The Neumann gap of a polyomino of 15 squares

· · · A · B ·
· · · C · D ·
· · E F G H I
J K L · M · ·
N O · · · · ·

With ∂ψ/∂n = 0 on the boundary of these 15 unit squares, the continuum −∇² has λ₁ = 0. Bound λ₂. Refine the bounds with high-order elements.

Bounds are rounded outwards (lower ones down, upper ones up). Widths come from the printed bounds.

Let m be the mean of ψ on a square. Over adjacent pairs, Σ(m − m′)² ≤ ∫|∇ψ|², and the variance within the squares is at most ∫|∇ψ|²/π². Adding the variances between and within them gives 1/λ₂ ≤ 1/a + 1/π², where a is the gap of the squares' graph Laplacian.

Dropping NO leaves a tree. Join every pair of squares by its path. By Cauchy–Schwarz, 15/a is at most the largest total length of the paths through one link.

link | smaller side | sizes | each side's summed distances to it | total length
EF | EJKLNO | 6, 9 | 13, 18 | 6×9 + 9×13 + 6×18 = 279
FG | BDGHIM | 6, 9 | 9, 22 | 6×9 + 9×9 + 6×22 = 267
EL | JKLNO | 5, 10 | 8, 27 | 5×10 + 10×8 + 5×27 = 265
KL | JKNO | 4, 11 | 4, 37 | 4×11 + 11×4 + 4×37 = 236
GH | BDHI | 4, 11 | 4, 32 | 4×11 + 11×4 + 4×32 = 216
JK | JN | 2, 13 | 1, 49 | 2×13 + 13×1 + 2×49 = 137
DH | BD | 2, 13 | 1, 44 | 2×13 + 13×1 + 2×44 = 127
CF | AC | 2, 13 | 1, 34 | 2×13 + 13×1 + 2×34 = 107
JN | N | 1, 14 | 0, 62 | 14 + 62 = 76
BD | B | 1, 14 | 0, 57 | 14 + 57 = 71
KO | O | 1, 14 | 0, 51 | 14 + 51 = 65
AC | A | 1, 14 | 0, 47 | 14 + 47 = 61
HI | I | 1, 14 | 0, 46 | 14 + 46 = 60
GM | M | 1, 14 | 0, 39 | 14 + 39 = 53

So a ≥ 5/93 and λ₂ ≥ 0.0534. The full Laplacian has the diagonal (1, 1, 2, 2, 2, 3, 3, 3, 1, 2, 3, 2, 1, 2, 2). With 0.0773 taken off it, the pivots are 0.923, 0.923, 0.839, 0.839, 1.92, 1.21, 2.10, 1.25, 0.125, 1.92, 2.40, 0.428, −2.31, 1.25, 0.00069. Only M's is negative, so a > 0.0773 and λ₂ ≥ 0.0766. From above, try a bilinear ψ with these corner values:

  ·   ·   ·   1   1  24  24   ·
  ·   ·   ·   2   1  23  22   ·
  ·   ·  −8  −2   4  17  20  21
−23 −21 −14  −7   8  13  20  21
−23 −22 −18 −14  12  11   ·   ·
−24 −23 −22   ·   ·   ·   ·   ·

Summed from A to O, ∫|∇ψ|² = (4 + 16 + 88 + 118 + 436 + 744 + 550 + 190 + 6 + 16 + 228 + 372 + 66 + 12 + 84)/6 = 1465/3, ∫ψ² = (58 + 19468 + 88 + 15184 + 2380 + 372 + 4228 + 11116 + 15132 + 17830 + 12768 + 6504 + 4380 + 19050 + 16296)/36 = 72427/18 and ∫ψ = 1/4. Without its mean, ψ gives λ₂ ≤ 0.122. On triangles of diameter h, Crouzeix–Raviart elements with Liu's correction, and conforming linear ones, give these lower and upper bounds:

h | edges | lower | upper | width/upper | time
1 | 105 | 0.088 | 0.126 | 30% | 10 ms
1/2 | 390 | 0.097 | 0.113 | 14% | 20 ms
1/4 | 1500 | 0.1018 | 0.1078 | 5.6% | 40 ms
1/8 | 5880 | 0.1035 | 0.1060 | 2.4% | 0.3 s (also bounding λ₃ to λ₆)

The finest mesh also proves λ₃ ≥ ρ = 0.289. For a normalized trial state u of energy Λ < ρ and a field σ with div σ = −Λu and σ·n = 0 on the walls, let η² = ∫|σ − ∇u|². Lehmann–Goerisch gives 1/λ₂ ≤ 1/Λ + ρη²/(Λ²(ρ − Λ)).

degree | triangles | η² | lower | upper Λ | width/upper | time
2 | 60 | 0.0049 | 0.1008 | 0.1082 | 6.8% | 20 ms
3 | 276, graded | 5.85×10⁻⁵ | 0.104694 | 0.1047865 | 0.088% | 50 ms
4 | 492, graded | 1.63×10⁻⁶ | 0.1047424 | 0.10474501 | 0.0025% | 0.1 s